Exactly solvable pieces for the spin-1/2 Heisenberg model on a 1/9-depleted simple cubic lattice, J = (−1/4, 1/3, 1/3, 1)

Spins 1/2 sit on an infinite simple cubic lattice with 1/9 of its sites removed. Its 3D cell has eight sites (A1, A2, B1 to B6), and B4(−1,−1,0) is B4 shifted by (−1,−1,0) cells. Each cell's 21 bonds form four symmetry classes:
class 1, J₁ = −1/4: A1–B2, A1–B3, A1–B5, A2–B1, A2–B4(−1,−1,0), A2–B6 (making three-arm stars)
class 2, J₂ = 1/3: B1–B2, B1–B5(−1,0,1), B2–B4, B3–B4(0,−1,−1), B3–B6, B5–B6(1,1,0) (making hexagons)
class 3, J₃ = 1/3: A1–B1(0,0,−1), A1–B4(0,0,−1), A1–B6(0,1,0), A2–B2(0,−1,0), A2–B3(0,0,1), A2–B5(−1,−1,1) (making three-arm stars)
class 4, J₄ = 1: B1–B3(−1,0,1), B2–B6, B4–B5 (making dimers)
H = Σ J Sᵢ·Sⱼ counts each bond once, with ħ = 1. Bound the ground-state energy per site, e.

Decimal bounds are rounded outwards (lower ones down, upper ones up). Gaps and percentages come from the printed numbers.

Let cₖ be the mean of ⟨S·S⟩ over class k. The classes have 3/4, 3/4, 3/4 and 3/8 bonds per site, so e = −(3/16)c₁ + (1/4)c₂ + (1/4)c₃ + (3/8)c₄. An operator inequality on a small piece, averaged over its symmetry copies, constrains c₁, c₂, c₃ and c₄ in any state. Minimizing e under such constraints gives a lower bound. A piece's sites are numbered as listed, and a sum of spins shares its letter with its quantum number.

Single bonds allow −3/4 ≤ c₁, c₂, c₃, c₄ ≤ 1/4, so e ≥ −45/64, with the optimum c = (1/4, −3/4, −3/4, −3/4).

Stars.
(a) On the two-arm star {B1, A1(0,0,1), B3(−1,0,1)}, K = S₂+S₃ and T = S₁+K give S₁·K = (1/2)T(T+1) − (1/2)K(K+1) − 3/8, with minimum −1 at (K, T) = (1, 1/2) (next 0 at (0, 1/2), then 1/2 at (1, 3/2)). Its bonds 1–2 (class 3) and 1–3 (class 4) give c₃ + c₄ ≥ −1, which the last optimum's −3/2 violates.
(b) On the three-arm star {B1, B2, B3(−1,0,1), B5(−1,0,1)}, K = S₂+S₃+S₄ and T = S₁+K give S₁·K = (1/2)T(T+1) − (1/2)K(K+1) − 3/8, with minimum −5/4 at (K, T) = (3/2, 1) (next −3/4 at (1/2, 0), then 1/4 at (1/2, 1)). Its bonds 1–2, 1–4 (class 2) and 1–3 (class 4) give 2c₂ + c₄ ≥ −5/4, which the last optimum's −9/4 violates.
By c₁ ≤ 1/4, (a) and (b), e = (3/16)(−c₁) + (1/4)(c₃ + c₄) + (1/8)(2c₂ + c₄) ≥ −3/64 − 1/4 − 5/32 = −29/64, now at c = (1/4, −1/4, −1/4, −3/4).

Complete multipartite pieces.
(c) On the square {A1, B2(0,0,−1), B1(0,0,−1), B4(0,0,−1)} (opposite corners first), K = S₁+S₂, L = S₃+S₄ and T = K+L give K·L = (1/2)T(T+1) − (1/2)L(L+1) − (1/2)K(K+1), with minimum −2 at (K, L, T) = (1, 1, 0) (next −1 at (1, 1, 1)). Its bonds 2–3, 2–4 (class 2) and 1–3, 1–4 (class 3) give 2c₂ + 2c₃ ≥ −2, which the last optimum's −1 satisfies.
They gain nothing, as c = (1/4, −1/4, −1/4, −3/4) still satisfies all 3 inequalities kept for these pieces. The others are 2c₁ + c₂ + c₄ ≥ −2, from equal weights on the square {A1, B4, B2, B5} (opposite corners first); and 2c₁ + 2c₃ ≥ −2, from equal weights on the square {A1, A2(0,1,0), B2, B6(0,1,0)} (opposite corners first).

Trial states give upper bounds.
Put A2, B1, B4 and B6 down and A1, B2, B3 and B5 up in every cell. Then 0 of 6, 6 of 6, 6 of 6 and 3 of 3 bonds are antiparallel, so c = (1/4, −1/4, −1/4, −1/4) and e ≤ −17/64 < −0.2656.
On each antiparallel bond of class 4, with i up and j down, now apply exp(−2iθ SˣᵢSʸⱼ), and write s = sin θ, u = cos θ. These gates commute, and a partner of spin S shortens a site's mean spin by u^(2S). Summing 2S over a site's partners gives m = 0 (A1, A2) and 1 (B1, B2, B3, B4, B5, B6). With g = uᵐ⁻¹, a gated bond's ⟨S·S⟩ is multiplied by gᵢgⱼ + s(gᵢ + gⱼ), and any other's by u^(2S) for each partner that its ends don't share:
  c₁ = (1/4)u
  c₂ = −(1/4)u²
  c₃ = −(1/4)u
  c₄ = −1/4 − (1/2)s
At s = 0.68, c ≈ (0.1833, −0.1344, −0.1833, −0.59) and e ≤ −0.3350.
Or isolate the bonds {B1, B3(−1,0,1)}, {B2, B6} and {B4, B5}, repeated in every cell, and leave the other two spins unpolarized. Rotation-averaged ground states make all other bonds vanish. So e ≤ (−3 × 3/4)/8 = −9/32 = −0.28125.

Each row keeps the pieces above it, except in the last column. Gaps run from the exact fractions above to the −0.3350 of the gated state, relative to its magnitude.
pieces added | inequalities kept for these pieces (the strongest for each left side) | e ≥ | gap | e ≥ from these and single bonds
single bonds | 8 | −0.7032 | 110% | −0.7032
stars | 25 | −0.4532 | 35% | −0.4532
complete multipartite pieces | 3 | −0.4532 | 35% | −0.5782
The last column also rests on:
  for complete multipartite pieces, e = (3/16)(−c₁) + (3/8)c₄ + (1/8)(2c₂ + 2c₃) ≥ −3/64 − 9/32 − 1/4 = −37/64
Of the inequalities kept in all rows together, 23 aren't printed above, as no bound in the table needs them.

So −0.4532 ≤ e ≤ −0.3350. The gated state leaves slack 0.0667 in c₁ ≤ 1/4, 0.2267 in (a) and 0.3912 in (b). Multiplied by 3/16, 1/4 and 1/8, that is 11%, 48% and 41% of the gap of 0.1182. With e ≤ −0.3350, single bonds and the lettered inequalities force c₁ ≥ −0.380; −0.575 ≤ c₂ ≤ 0.223; c₃ ≤ 0.223; c₄ ≤ −0.101.

Varying J₂ alone also uses:
  2c₂ ≥ −1, from equal weights on the two-arm star {B1, B2, B5(−1,0,1)}
  2c₂ + c₃ + c₄ ≥ −3/2, from equal weights on the four-arm star {B1, B2, A1(0,0,1), B3(−1,0,1), B5(−1,0,1)}
The bound is then a broken line:
J₂ | optimal c | e ≥
0 to 1 | (1/4, −1/4, −1/4, −3/4) | −25/64 − (3/16)J₂
1 to 2 | (1/4, −1/2, −1/4, −1/4) | −13/64 − (3/8)J₂